Quantum bond vibrations in an acyclic C₁₁H₁₃ skeleton

In a Su–Schrieffer–Heeger model without Coulomb terms, 11 π electrons in all, each of spin ½, move on 11 carbon atoms, bonded along 1–2–3–4–5–6–7–8, 5–11, 6–10, 7–9. The one-electron matrix h has −t on each of the 10 bonds, and each t is the coordinate of its own untruncated oscillator, with the potential (t − 1)²/κ and the quantum ω. In units of an unstrained bond's hopping, κ = 0.4 and ω = 0.1. Enclose the ground energy E, counted from the free oscillators' zero-point energy.

Bounds are rounded outwards (lower ones down, upper ones up), and both terms of a bond's energy are rounded so as to lower it. The tables' gaps come from the printed numbers.

At t = 1, det(x + h) = x(x¹⁰ − 10x⁸ + 33x⁶ − 42x⁴ + 18x² − 2). The occupied Hückel levels are −2.180, −1.696, −1.302, −0.713, −0.412, 0, the last singly, which before rounding give −12.605. A Lewis structure that doubles 1–2, 3–4, 5–11, 6–10, 7–9, at t = 1.4, gives E ≤ −5·2.4 = −12.

At any geometry the electrons' energy is at least −tr|X|, with X = h − μ, and tr|X| ≤ tr(A + XA⁻¹X)/2 for every matrix A > 0. That is quadratic in the t's, so H lies above a set of softened harmonic oscillators. For μ = 0 and a diagonal A, each atom adds −A/2. A bond gains −ct², with c the mean of 1/A on its two atoms, and its ground energy is −c/(1 − κc) + (ω/2)(√(1 − κc) − 1).
A = 1.8, as in McClelland's bound, gives E ≥ −11·0.9 − 10(0.7143 + 0.006) = −17.103. Better, take A = 1.3 on the five atoms with one bond, 1.8 on the three atoms with two bonds and 2.2 on the three atoms with three bonds:
one bond of type 1–2: c = 155/234, 1 − κc = 86/117, energy −0.9012 − 0.0072
four bonds of type 1–3: c = 175/286, 1 − κc = 108/143, energy −0.8102 − 0.0066
two bonds of type 2–2: c = 5/9, 1 − κc = 7/9, energy −0.7143 − 0.006
one bond of type 2–3: c = 50/99, 1 − κc = 79/99, energy −0.633 − 0.0054
two bonds of type 3–3: c = 5/11, 1 − κc = 9/11, energy −0.5556 − 0.0048
So E ≥ −(5·1.3 + 3·1.8 + 3·2.2)/2 − 1·0.9084 − 4·0.8168 − 2·0.7203 − 1·0.6384 − 2·0.5604 = −16.6254.

From above, relaxing the bonds to t = 1 + κp, with p the bond order, moves the levels to −2.65, −2.13, −1.67, −1.00, −0.63, 0, at an elastic cost of 1.788. From the unrounded levels, that determinant gives E ≤ −14.367, and mixing in states with one phonon and one electron–hole pair gives E ≤ −14.386 (20 ms). The tables give upper minus lower bound relative to the upper bound's gain over Hückel, here 1.781. The choice A = |X|, with μ at the Fermi level, makes the inequality exact at one geometry, but here μ lies on the half-filled level, so |X| is singular. The first two rows are worked above, and the last bound is a separate certificate with a full matrix A.
A | E ≥ | gap
a number | −17.103 | 153%
by number of bonds | −16.6254 | 126%
optimized (20 ms) | −14.599 | 12%

The optimized A leaves frequencies of 0.19, 0.75, 0.77, 0.80, 0.81, 0.85, 0.86, 0.88, 0.90, 0.91 times ω. Against the determinant it loses 0.232, 50% of that in the potential's minimum and 50% in zero-point energy, while the phonon admixture gains 0.019. Uncertified:
bonds | relaxed t | mean t in the lower bound
1–2 | 1.36 | 1.36
2–3 | 1.17 | 1.17
3–4 | 1.34 | 1.33
4–5 | 1.16 | 1.16
5–6 | 1.14 | 1.14
5–11 | 1.34 | 1.34
6–7 | 1.13 | 1.13
6–10 | 1.35 | 1.35
7–8, 7–9 | 1.27 | 1.27

one change | range of relaxed t | E ≥, optimized A | E ≤ | gap
ω = 0.03 | as above | −14.516 | −14.373 | 8.1%
ω = 0.3 | as above | −14.814 | −14.419 | 22%
ω = 0.5 | as above | −15.010 | −14.448 | 30%
ω = 1 | as above | −15.461 | −14.505 | 50%
κ = 0.1 | 1.03 to 1.09 | −13.123 | −13.046 | 17%
κ = 0.2 | 1.07 to 1.18 | −13.615 | −13.490 | 14%
κ = 0.3 | 1.10 to 1.27 | −14.106 | −13.937 | 13%
κ = 1.2 | 1.31 to 2.13 | −18.617 | −18.062 | 10%
κ = 1.5 | 1.36 to 2.43 | −20.155 | −19.471 | 10%